Proving the ground-state spin of a ligand-centred triangle of ions of spin 1, 1/2 and 1/2, with an extra electron as the hopping varies

The cluster has six orbitals and nine electrons, with model parameters in eV:
- ion A: orbitals d₁ and d₂ at ε = −1.8; U = 4, J = 0.6
- ions B and C: orbital d₁ at ε = 1; U = 4
- ligand L: orbitals x and y at ε = 0; no interaction
Each atom has Σ εᵢnᵢ + U Σ nᵢ↑nᵢ↓, plus Kanamori's (U − 5J/2)nᵢnⱼ − 2J Sᵢ·Sⱼ + J(c†ᵢ↑c†ᵢ↓cⱼ↓cⱼ↑ + h.c.) for each pair of its orbitals. The hopping −t Σσ (c†ᵢσ cⱼσ + h.c.) has t = 0.6 for A(d₁)–L(x); t = −0.3 for B(d₁)–L(x) and C(d₁)–L(x); t = 0.52 for B(d₁)–L(y); t = −0.52 for C(d₁)–L(y).

Let H(λ) be this Hamiltonian with every hopping multiplied by λ. E(S) is the finite model's lowest energy with nine electrons and total spin S. Which spin is lowest at each point of 1.6 ≤ λ ≤ 2.4?

Lower bounds are rounded down, intervals where the spin is proved are rounded inwards, and those that contain a crossing outwards. Percentages come from the printed intervals.

Values on a grid prove nothing in between, but each E is a minimum of functions linear in λ, and so is concave. It therefore lies above the chord through any two lower bounds, between their points, and below the straight line ⟨H(λ)⟩ of any one trial state, whose slope is that state's hopping energy per unit λ. The lower bounds below come from verified Cholesky factorizations (the numbers of multiplets are 70 for S = 1/2 and 20 for S = 3/2; 0.04 s in all), and the lines from the lowest state at each point, rounded upwards.

λ | E(1/2) ≥ | line above E(1/2) | E(3/2) ≥ | line above E(3/2)
1.6 | 5.1002 | 6.1083 − 0.6299λ | 5.0742 | 6.0758 − 0.6259λ
2 | 4.8150 | 6.4097 − 0.7973λ | 4.7994 | 6.2901 − 0.7453λ
2.2 | 4.6469 | 6.5897 − 0.883λ | 4.6449 | 6.4019 − 0.7985λ
2.4 | 4.4617 | 6.788 − 0.9692λ | 4.4802 | 6.5149 − 0.8477λ

The lines above E(3/2) from λ = 1.6 and 2 meet at λ ≈ 1.7948, at a height of 4.9524. The rival chord, under E(1/2), is at 4.9613 there and clears both ends too, so S = 3/2 on that whole interval. Between λ = 2.2 and 2.4, the chord under E(1/2) minus the line 6.4019 − 0.7985λ above E(3/2) goes from 0.0017 to −0.0238, which gives S = 3/2 from 2.2 up to 2.213. Between λ = 2.4 and 2.2, the chord under E(3/2) minus the line 6.788 − 0.9692λ above E(1/2) goes from 0.01828 to −0.01086, which gives S = 1/2 from 2.4 down to 2.275. The points were chosen one at a time, each near the middle of a long stretch that was still open. Using every interval's chords and the lines from its two ends, they decide this much:

point added | proved | share of the range left open
1.6 and 2.4 | S = 3/2 on (1.6, 1.75); S = 1/2 on (2.32, 2.4) | 71%
2 | S = 3/2 on (1.6, 2.112); S = 1/2 on (2.294, 2.4) | 23%
2.2 | S = 3/2 on (1.6, 2.213); S = 1/2 on (2.237, 2.4) | 3.0%

The quartet and the doublet cross somewhere in 2.213 ≤ λ ≤ 2.237. At λ = 2.2 their lines' slopes are −0.7985 and −0.883, so raising λ favours the doublet.